Bazley's projection for a perturbed oscillator on the line

(a) A particle on the line has H = −d²/dx² + V with V = V₀ + P, V₀ = x²/4 and P = 1/(x⁴ + x² + 1) (ħ²/2m = 1). E₀ is its lowest energy. Bound E₀ from below using only matrix elements of 1/P.
(b) As in (a), with V₀ = x².

Bounds are rounded outwards (lower ones down, upper ones up). Gaps and percentages come from the rounded numbers as printed.

(a) The ground state has no node, so work among even states. By symmetry all formulas are written for x > 0.

With V₀ alone the levels are eₙ = (1/2)(4n + 1), so E₀ ≥ 1/2. As P > 0, Cauchy–Schwarz gives P ≥ Σ|φᵢ⟩(M⁻¹)ᵢⱼ⟨φⱼ| over the first few eigenfunctions, with Mᵢⱼ = (φᵢ, φⱼ/P). This leaves all other levels unmoved. Here 1/P = x⁴ + x² + 1. In units of ‖φ₀‖², integrals are averages over e^(−x²/2), with ⟨xⁿ⁺²⟩/⟨xⁿ⟩ = n + 1.

Start with φ₀ = e^(−x²/4):
  M₀₀ = ⟨1 + x² + x⁴⟩ = 1 + 1 + 3 = 5
The lowest level moves to 1/2 + 1/5 = 7/10, which is under e₁ = 5/2 and so bounds E₀.

Add φ₁ = (1 − x²)e^(−x²/4), of energy 5/2 and squared norm 2:
  M₀₁ = ⟨1 − x⁶⟩ = 1 − 15 = −14
  M₁₁ = ⟨1 − x² − x⁶ + x⁸⟩ = 1 − 1 − 15 + 105 = 90
On this span the operator is diag(e) + M⁻¹diag(‖φ‖²) = [[217/254, 14/127], [7/127, 645/254]]. Its characteristic equation 508E² − 1724E + 1099 = 0 has no root below 0.85, which is under e₂ = 9/2 and so bounds E₀.

Add φ₂ = (1 − 2x² + x⁴/3)e^(−x²/4), of energy 9/2 and squared norm 8/3:
  M₀₂ = ⟨1 − x² − 2x⁴/3 − 5x⁶/3 + x⁸/3⟩ = 1 − 1 − 2 − 25 + 35 = 8
  M₁₂ = ⟨1 − 2x² + x⁴/3 − x⁶ + 2x⁸ − x¹⁰/3⟩ = 1 − 2 + 1 − 15 + 210 − 315 = −120
  M₂₂ = ⟨1 − 3x² + 5x⁴/3 − 2x⁶/3 + 31x⁸/9 − 11x¹⁰/9 + x¹²/9⟩ = 1 − 3 + 5 − 10 + 1085/3 − 1155 + 1155 = 1064/3
On this span the operator is diag(e) + M⁻¹diag(‖φ‖²) = [[13921/14702, 1502/7351, 480/7351], [751/7351, 38037/14702, 244/7351], [180/7351, 183/7351, 66413/14702]]. Its characteristic equation 58808E³ − 473484E² + 1081530E − 644969 = 0 has no root below 0.933, which is under e₃ = 13/2 and so bounds E₀.

Upper bound. Take ψ = (1 + x² + x⁴)φ with φ = e^(−x²), where the prefactor cancels the denominator of P. Averaging over the normalized φ², ⟨xⁿ⁺²⟩/⟨xⁿ⟩ = (n + 1)/4, so ⟨x²⟩ = 1/4, ⟨x⁴⟩ = 3/16, ⟨x⁶⟩ = 15/64, ⟨x⁸⟩ = 105/256 and ⟨x¹⁰⟩ = 945/1024. Then
  norm = ⟨x⁸ + 2x⁶ + 3x⁴ + 2x² + 1⟩ = 105/256 + 15/32 + 9/16 + 1/2 + 1 = 753/256
  kinetic = ⟨4x¹⁰ − 8x⁸ + 4x⁶⟩ = 945/256 − 105/32 + 15/16 = 345/256
  potential = ⟨x¹⁰/4 + x⁸/2 + 3x⁶/4 + 3x⁴/2 + 5x²/4 + 1⟩ = 945/4096 + 105/512 + 45/256 + 9/32 + 5/16 + 1 = 9033/4096
and E₀ ≤ (345/256 + 9033/4096)/(753/256) = 4851/4016 < 1.208.

So 0.933 ≤ E₀ ≤ 1.208, a gap of 53% of the shift that P causes (0.520). Numerically (uncertified) E₀ ≈ 1.0196. On the same scale the lower bounds 0.500, 0.700, 0.850 and 0.933 miss it by 100%, 61%, 33% and 17%, and the upper by 36%.

(b) With V₀ alone the levels are eₙ = 4n + 1, so E₀ ≥ 1. Here 1/P = x⁴ + x² + 1. In units of ‖φ₀‖², integrals are averages over e^(−x²), with ⟨xⁿ⁺²⟩/⟨xⁿ⟩ = (n + 1)/2.

Start with φ₀ = e^(−x²/2):
  M₀₀ = ⟨1 + x² + x⁴⟩ = 1 + 1/2 + 3/4 = 9/4
The lowest level moves to 1 + 4/9 = 13/9, which is under e₁ = 5 and so bounds E₀.

Add φ₁ = (1 − 2x²)e^(−x²/2), of energy 5 and squared norm 2:
  M₀₁ = ⟨1 − x² − x⁴ − 2x⁶⟩ = 1 − 1/2 − 3/4 − 15/4 = −4
  M₁₁ = ⟨1 − 3x² + x⁴ + 4x⁸⟩ = 1 − 3/2 + 3/4 + 105/4 = 53/2
On this span the operator is diag(e) + M⁻¹diag(‖φ‖²) = [[561/349, 64/349], [32/349, 1781/349]]. Its characteristic equation 349E² − 2342E + 2857 = 0 has no root below 1.602, which is under e₂ = 9 and so bounds E₀.

Upper bound. Take ψ = (1 + x² + x⁴)φ with φ = e^(−3x²/2), where the prefactor cancels the denominator of P. Averaging over the normalized φ², ⟨xⁿ⁺²⟩/⟨xⁿ⟩ = (n + 1)/6, so ⟨x²⟩ = 1/6, ⟨x⁴⟩ = 1/12, ⟨x⁶⟩ = 5/72, ⟨x⁸⟩ = 35/432 and ⟨x¹⁰⟩ = 35/288. Then
  norm = ⟨x⁸ + 2x⁶ + 3x⁴ + 2x² + 1⟩ = 35/432 + 5/36 + 1/4 + 1/3 + 1 = 779/432
  kinetic = ⟨9x¹⁰ − 6x⁸ + 7x⁶ − 2x⁴ + x²⟩ = 35/32 − 35/72 + 35/72 − 1/6 + 1/6 = 35/32
  potential = ⟨x¹⁰ + 2x⁸ + 3x⁶ + 3x⁴ + 2x² + 1⟩ = 35/288 + 35/216 + 5/24 + 1/4 + 1/3 + 1 = 1793/864
and E₀ ≤ (35/32 + 1793/864)/(779/432) = 1369/779 < 1.758.

So 1.602 ≤ E₀ ≤ 1.758, a gap of 23% of the shift that P causes (0.675). Numerically (uncertified) E₀ ≈ 1.6749. On the same scale the lower bounds 1.000, 1.444 and 1.602 miss it by 100%, 34% and 11%, and the upper by 12%.